The monomer–dimer gas on the triangular lattice with two types of bond

The infinite triangular lattice has sites A and B in each cell (r₁,r₂). With a bare letter meaning cell 0, the bonds of type 1 are the translates of A–A(0,1), A–B, A–B(0,−1) and B–B(0,1); those of type 2 are the translates of A–B(−1,0) and A–B(−1,−1). Dimers cover bonds, no two sharing a site, with activity z on type 1 and 2z on type 2, where z = 1/4. Bound the pressure p = lim (ln Z)/N per site.

Bounds are rounded outwards (lower ones down, upper ones up). Gaps and percentages come from the printed numbers.

By Heilmann–Lieb the matching polynomial's roots are real, with squares x ≤ 4×7 = 28, as a path continues along bonds of total weight at most 7. So p is the mean of g(x) = ½ ln(1 + (1/4)x), whose derivatives alternate in sign. By Godsil, ⟨xᵏ⟩ counts closed walks of length 2k on the tree of self-avoiding paths, each outward step weighted by its activity over z.

From any site, the paths of 1, 2, … steps weigh 8, 52, 310, 1806, 10392, and the closed walks of 2, 4, … steps 8, 8² + 4×7 + 2×2×6 = 116, 8³ + 2×8×52 + 4×7² + 2×2×6² + 310 = 1994, then 37172 and 726648.
With four rings of 3 bonds per cell, of total weight 10, the mean first departs from that on the tree of all non-reversing paths at k = 3: 2024 − 6×10/2 = 1994.

For k = 0, 1, …, the moments mₖ = ⟨xᵏ⟩ begin 1, 8, 116, 1994, 37172, 726648, 14654078, 302092834. The means of (28 − x)xᵏ begin 20, 108, 1254, 18660, 314168, 5692066.

A Gauss, Radau or Lobatto rule replaces the spectrum by a few weighted nodes with the same moments up to order K, fixing none, one or both ends of x's range as nodes. The others are the roots of a polynomial that is orthogonal under the weight which vanishes at those ends. The rule integrates a Hermite interpolant of g, whose remainder has one sign, so rules with a node at 0 give lower bounds and the others upper bounds.
K = 1: Lobatto gives (5/7) g(0) + (2/7) g(28), so p ≥ 0.297.
   Gauss gives g(8), so p ≤ 0.550.
K = 2: Radau gives (13/29) g(0) + (16/29) g(29/2), so p ≥ 0.422.
   Radau gives (100/113) g(27/5) + (13/113) g(28) ≈ 0.378 + 0.120, so p ≤ 0.498.
K = 3: Lobatto gives (559/1463) g(0) + 0.5675 g(209/18) + (104/2065) g(28) ≈ 0 + 0.386 + 0.052, so p ≥ 0.438.
   Gauss, from the roots of 2x² − 41x + 96, gives 0.6489 g((41 − √913)/4) + 0.3511 g((41 + √913)/4) ≈ 0.167 + 0.298, so p ≤ 0.465.
K = 4: Radau, from the roots of 208x² − 5506x + 27993, gives 0.2884 g(0) + 0.46712 g(6.8639) + 0.24449 g(19.607) ≈ 0 + 0.23336 + 0.21702, so p ≥ 0.4503.
   Radau, from the roots of 1118x² − 19814x + 36897, gives 0.5845 g(2.114) + 0.3930 g(15.61) + 0.02251 g(28) ≈ 0.1240 + 0.3124 + 0.0234, so p ≤ 0.4598.
K = 5: Lobatto, from the roots of 36897x² − 877542x + 3814256, gives 0.2601 g(0) + 0.44276 g(5.7242) + 0.2871 g(18.06) + 0.01002 g(28) ≈ 0 + 0.19666 + 0.24511 + 0.01042, so p ≥ 0.4521.
   Gauss, from the roots of 24219x³ − 784342x² + 6195796x − 6875382, gives 0.4688 g(1.322) + 0.35012 g(10.387) + 0.18106 g(20.677) ≈ 0.06693 + 0.22408 + 0.16473, so p ≤ 0.4558.

Gaps are relative to the last row's midpoint, p ≈ 0.454, and K = 9 is skipped.
K | p ≥ | p ≤ | gap/p
6 | 0.4537 | 0.4551 | 0.31%
7 | 0.45396 | 0.45450 | 0.12%
8 | 0.45418 | 0.45441 | 0.051%
10 | 0.454263 | 0.454299 | 0.0079%
11 | 0.454269 | 0.454284 | 0.0033%
These rules and 11 exact moments took 1 s. The Mayer series begins 1 − 29/16 + 997/192 − 9293/512 ≈ −13.77, with growing terms. At K = 8, knowing only x ≤ 56 gives p ≤ 0.45446, and having no ceiling p ≤ 0.45450, which multiply the gap by 1.2 and 1.4.

The covered share of the sites is ρ = ⟨zx/(1 + zx)⟩. Its derivatives in x alternate too, and the rules without the top node are Padé approximants. These are the first few.
ρ ≤ 8z/(1 + 8z) ≤ 0.6667
ρ ≥ 16z/(2 + 29z) ≥ 0.4324
ρ ≤ (16z + 96z²)/(2 + 41z + 96z²) ≤ 0.5480
ρ ≥ (1664z + 19920z²)/(208 + 5506z + 27993z²) ≥ 0.4981
ρ ≤ (193752z + 3465332z² + 6875382z³)/(24219 + 784342z + 6195796z² + 6875382z³) ≤ 0.5210
K = 11 gives 0.51390 ≤ ρ ≤ 0.51404. The Bethe approximation, which ignores rings, gives p ≈ 0.4559, and that lies 0.36% of p above the upper bound.